A band-filling lower bound for the infinite-U Hubbard model on the hyperhoneycomb lattice at n = 1/2

Spin-½ electrons move on an infinite three-dimensional lattice with sites A, B, C and D in each cell, and the operators c are projected so that no site is doubly occupied. Each cell's bonds, with the far end's cell offset in brackets, are of two types:
  α (zigzag chains): A–B, C–D, B–A(1,0,0), D–C(0,1,0), with t = 1
  β (between chains): B–C, D–A(0,0,1), with t = 1.5
Each site has three bonds.

  H = −Σ_bonds t T_ij,

with T_ij = Σ_σ (c†_iσ c_jσ + h.c.) and n_i = n_i↑ + n_i↓. There are n = 1/2 electrons per site, or 2 per cell, and e is the ground-state energy per site. How well does Pauli's principle for the projected operators bound e?

Bounds are rounded outwards (lower ones down, upper ones up), and a tiny safety margin can shift even round values. Gaps and percentages come from the printed numbers.

All sites are equivalent, so a ground state averaged over lattice symmetries and spin rotations has ⟨n_iσ⟩ = 1/4. The projected operators obey {c_iσ, c†_jσ} = δ_ij (1 − n_i,−σ), so a level ε of the hopping matrix holds at most 3/4 of an electron of each spin. For any μ,
  e ≥ 0.5μ + 2 avg f(ε), with f = min(0, τ) and τ = (3/4)(ε − μ),
where avg is the mean over the levels.

At wave vector k the levels solve ε⁴ − (8.5 + 2 cos k₁ + 2 cos k₂)ε² + 9.0625 + 4 cos k₁ + 4 cos k₂ − 4.5 cos k₃ + 2 cos(k₁ + k₂) − 4.5 cos(k₁ − k₃) + 2 cos(k₁ − k₂) − 4.5 cos(k₂ − k₃) − 4.5 cos(k₁ + k₂ − k₃) = 0. Let w sum the products of t over the walks of j steps from A to each site. By j:
    1: 1.5 on D(0,0,−1); 1 on B(−1,0,0), B. Σw² = 4.25.
    2: 4.25 on A; 1.5 on C(−1,0,0), C(0,0,−1), C, C(0,1,−1); 1 on A(−1,0,0), A(1,0,0). Σw² = 29.0625.
    3: 9.375 on D(0,0,−1); 7.5 on B(−1,0,0), B; 2.25 on B(0,0,−1), B(0,1,−1); 1.5 on D(−1,−1,0), D(−1,0,−1), D(−1,0,0), D(0,−1,−1), D(0,−1,0), D, D(0,1,−1), D(1,0,−1); 1 on B(−2,0,0), B(1,0,0). Σw² ≈ 230.52.
    4: 29.0625 on A; 14.25 on 4 sites; 10.75 on A(−1,0,0), A(1,0,0); 2.25 on 10 sites; 1.5 on 12 sites; 1 on A(−2,0,0), A(2,0,0). Σw² ≈ 1967.6.
The moment M_j = avg ε^j is (−1)^j w at the start, and M_2j = Σw². So M_2 = 4.25, M_4 = 29.0625, M_6 ≈ 230.52 and M_8 ≈ 1967.6, and odd ones vanish. Numbers marked ≈ are rounded from exact fractions, which the later steps use.

A site's |t| add up to 3.5, so x = ε/3.5 lies in [−1, 1], and any polynomial p(x) ≤ f there gives a bound. It suffices that p ≤ 0 and p ≤ τ, which exact root isolation confirms. The mean of x^j is M_j/3.5^j, shown rounded where it is long.
  μ = −0.7: τ = 0.75ε + 0.525, p = −1.056x² + 0.89x − 0.188, and −0.35 + 2(−0.188 − 1.056 × 17/49) gives e ≥ −1.4588.
  μ = −1.7: τ = 0.75ε + 1.275, p = −0.506x⁴ + 0.793x³ − 0.332x² + 0.017x − 0.001, and −0.85 + 2(−0.001 − 0.332 × 17/49 − 0.506 × 0.19367) gives e ≥ −1.2784.
  μ = −1.4: τ = 0.75ε + 1.05, p = 0.773x⁶ − 0.726x⁵ − 1.117x⁴ + 1.52x³ − 0.444x² − 0.007x − 0.001, and −0.7 + 2(−0.001 − 0.444 × 17/49 − 1.117 × 0.19367 + 0.773 × 0.12540) gives e ≥ −1.2489.
For the last, with each entry rounded from its exact value:
ε | τ | f | p
−3.5 | −1.575 | −1.575 | −1.576
−2.625 | −0.919 | −0.919 | −0.930
−1.75 | −0.263 | −0.263 | −0.334
−0.875 | 0.394 | 0 | −0.054
0 | 1.050 | 0 | −0.001
0.875 | 1.706 | 0 | −0.012
1.75 | 2.363 | 0 | −0.006
2.625 | 3.019 | 0 | −0.003
3.5 | 3.675 | 0 | −0.002

Upper bounds come from trial states. Uncorrelated sites, filled at random, have energy 0. A Fermi sea with one fixed spin direction on each site (a net spin of 0.25 per site) gives e ≤ −0.9271. Separate rods holding 5/6 of the bonds, in matrix-product states of bond dimension 50, give e ≤ −0.8741. A gap is the distance from a lower bound to −0.9271, relative to the energy 0.9271 gained over the uncorrelated sites.

Higher degrees use longer walks:
highest degree allowed | μ | lower bound | gap | seconds
2 | −0.7 | −1.4588 | 57% | 0.1
4 | −1.7 | −1.2784 | 38% | 0.1
6 | −1.4 | −1.2489 | 35% | <0.1
8 | −1.33 | −1.2257 | 32% | 0.1
12 | −1.36 | −1.2104 | 31% | 0.2
16 | −1.27 | −1.2014 | 30% | 0.2
24 | −1.26 | −1.1962 | 29% | 0.4

Without the projection, the degree-24 bound on the free band is −1.3343, a gap of 44%. The table's last row closes 34% of that.

Anderson's bound instead spreads one cell of H − μN over equivalent terms of an operator h on the sites A001 B001 C001 D100 A101 B101, numbered from 1, and takes its lowest level over all particle numbers. Sites are named by position, so B100 is site B of cell (1,0,0). The best weights, at μ = 0, round to
  h = −1.96(T_12 + T_56)/2 − 2.04 T_25 − 3(T_23 + T_45)/2 − 0.03(n_1 + n_6)/2 + 0.06(n_2 + n_5)/2 − 0.03(n_3 + n_4)/2.
With 0, 1, 2, … electrons the lowest levels are about 0.00, −3.06, −4.20, −4.308, −4.23, −3.10, 0.00. The proved minimum gives e ≥ −4.3076/4 = −1.0769.
Below, n varies, and new upper bounds are from mean-field states.
n | no projection | degree 24 | cluster | upper bound
1/8 | −0.3927 | −0.3908 | −0.4376 | −0.3683
1/4 | −0.7424 | −0.7323 | −0.7904 | −0.6641
1/2 | −1.3343 | −1.1962 | −1.0769 | −0.9271
3/4 | −1.6910 | −1.0872 | −0.7904 | −0.6641
7/8 | −1.8019 | −0.6869 | −0.4376 | −0.3683
The cluster beats the degree-24 bound at n = 1/2, 3/4 and 7/8.

Result: −1.0769 ≤ e ≤ −0.9271, a gap of 16%. The lower bound comes from the cluster, as worked above.